Temple and Schur bounds for V₅ as a 5-site fragment of the triangular lattice

All 5 sites are V⁴⁺ (s = 1/2). H = Σ J Sᵢ·Sⱼ over 6 bonds (model values, cm⁻¹):
J = 130 on 2–3
J = 120 on 2–4, 3–5
J = 100 on 1–2, 3–4
J = 90 on 4–5
Bound E(S), the lowest energy of total spin S, and find the ground state's spin.

Bounds are rounded outwards (lower ones down, upper ones up), and the squared elements w and the terms of Schur's sum are rounded up. Errors and differences come from the printed numbers.

With S(…) summing spins, H is H₀ = 120 S(2,5)·S₃ + 100 S(2,3,5)·S₄ plus V = 100 S₁·S₂ + 10 S₂·S₃ + 20 S₂·S₄ − 10 S₄·S₅. If S(2,5), S(2,3,5) and S(2,3,4,5) have spins a, b and c, H₀ has Kambe's levels ε = −60 a(a+1) + 10 b(b+1) + 50 c(c+1) − 82.5. Piece by piece,
  10 S₂·S(1,3,4) ≥ −10×(1/2)×(3/2 + 1) = −12.5
  10 S₂·S(1,4) ≥ −10×(1/2)×(1 + 1) = −10
  80 S₁·S₂ ≥ −80×(1/2)×(1/2 + 1) = −60
  −10 S₄·S₅ ≥ −10×(1/2)×(1/2) = −2.5
Pairs in several pieces get their full J: 80 + 2×10 = 100 on 1–2; 2×10 = 20 on 2–4. So V ≥ −12.5 − 10 − 60 − 2.5 = −85.

By Weyl, a sector's nth level is at least its nth ε − 85; ρ is this bound for n = 2. Its first Kambe state has ⟨H⟩ = η ≥ E, where each bond of V adds J × projection factors × the dot product of the groups it joins. V's squared elements w to other states follow from 6j symbols, and only nonzero ones are listed. Temple gives E ≥ η − Σw/(ρ − η) if η < ρ. The Schur complement gives E ≥ L if L < ρ and Σ w/(ε − 85 − L) ≤ η − L.

S = 1/2, 5 multiplets: (a, b, c) = (1, 1/2, 0) at ε = −195, (1, 1/2, 1) at −95, (0, 1/2, 0) at −75, (1, 3/2, 1) at −65, …
  η = −195 + 0 + 10×(1/2)×(−1) + 20×(2/3)×(−3/4) − 10×(2/3)×(−3/4) = −205, and ρ = −180.
  To (1, 1/2, 1) at −95: w = 100²×1/12 < 833.4
  To (0, 1/2, 0) at −75: w = (10 − 20 − 10)²×3/16 = 75
  To (1, 3/2, 1) at −65: w = 100²×1/24 < 416.7
  To (0, 1/2, 1) at 25: w = 100²×1/16 = 625
  Temple: E ≥ −205 − 1950.1/25 ≥ −283.1, worse than Weyl's −280.
  Schur: L = −231.2 works, as 833.4/51.2 + 75/71.2 + 416.7/81.2 + 625/171.2 ≤ 16.28 + 1.06 + 5.14 + 3.66 = 26.14 ≤ 26.2.

S = 3/2, 4 multiplets: (a, b, c) = (1, 1/2, 1) at ε = −95, (1, 3/2, 1) at −65, (0, 1/2, 1) at 25, (1, 3/2, 2) at 135.
  η = −95 + 100×(1/3)×(1/2) + 10×(1/2)×(−1) + 20×(2/3)×(1/4) − 10×(2/3)×(1/4) = −245/3, between −81.67 and −81.66, and ρ = −150.
  To (1, 3/2, 1) at −65: w = (100 + 4×20 − 4×10)²×1/288 < 68.06
  To (0, 1/2, 1) at 25: w = (100 + 3×10 + 20 + 10)²×1/48 < 533.4
  To (1, 3/2, 2) at 135: w = 100²×5/96 < 520.9
  Temple fails, as η ≥ ρ.
  Schur: L = −151.2 works, as 68.06/1.2 + 533.4/91.2 + 520.9/201.2 ≤ 56.72 + 5.85 + 2.59 = 65.16 ≤ 69.53.

Diagonalization certifies −222.21 ≤ E(1/2) ≤ −222.20. Errors from that upper end, relative to η − E ≈ −205 + 222.2 = 17.2, with Schur and Ritz keeping the lowest Kambe states exactly:
  Weyl: ≥ −280 (336%)
  Temple: ≥ −283.1 (354%)
  1 state: ≥ −231.2 (52%), ≤ −205 (100%)
  2 states: ≥ −228.0 (34%), ≤ −214.9 (42%)
  3 states: ≥ −224.7 (15%), ≤ −216.9 (31%)
  4 states: ≥ −224.2 (12%), ≤ −218.3 (23%)
With the true second level, about −151.25, in place of ρ, Temple's formula would give −205 − 1950.1/53.75 ≈ −241.3, an error of 111%.

For other spins Weyl gives E(5/2) ≥ 50 from (1, 3/2, 2). So S = 1/2 is lowest, by between −151.2 + 222.2 = 71 and −81.66 + 222.21 = 140.55 cm⁻¹.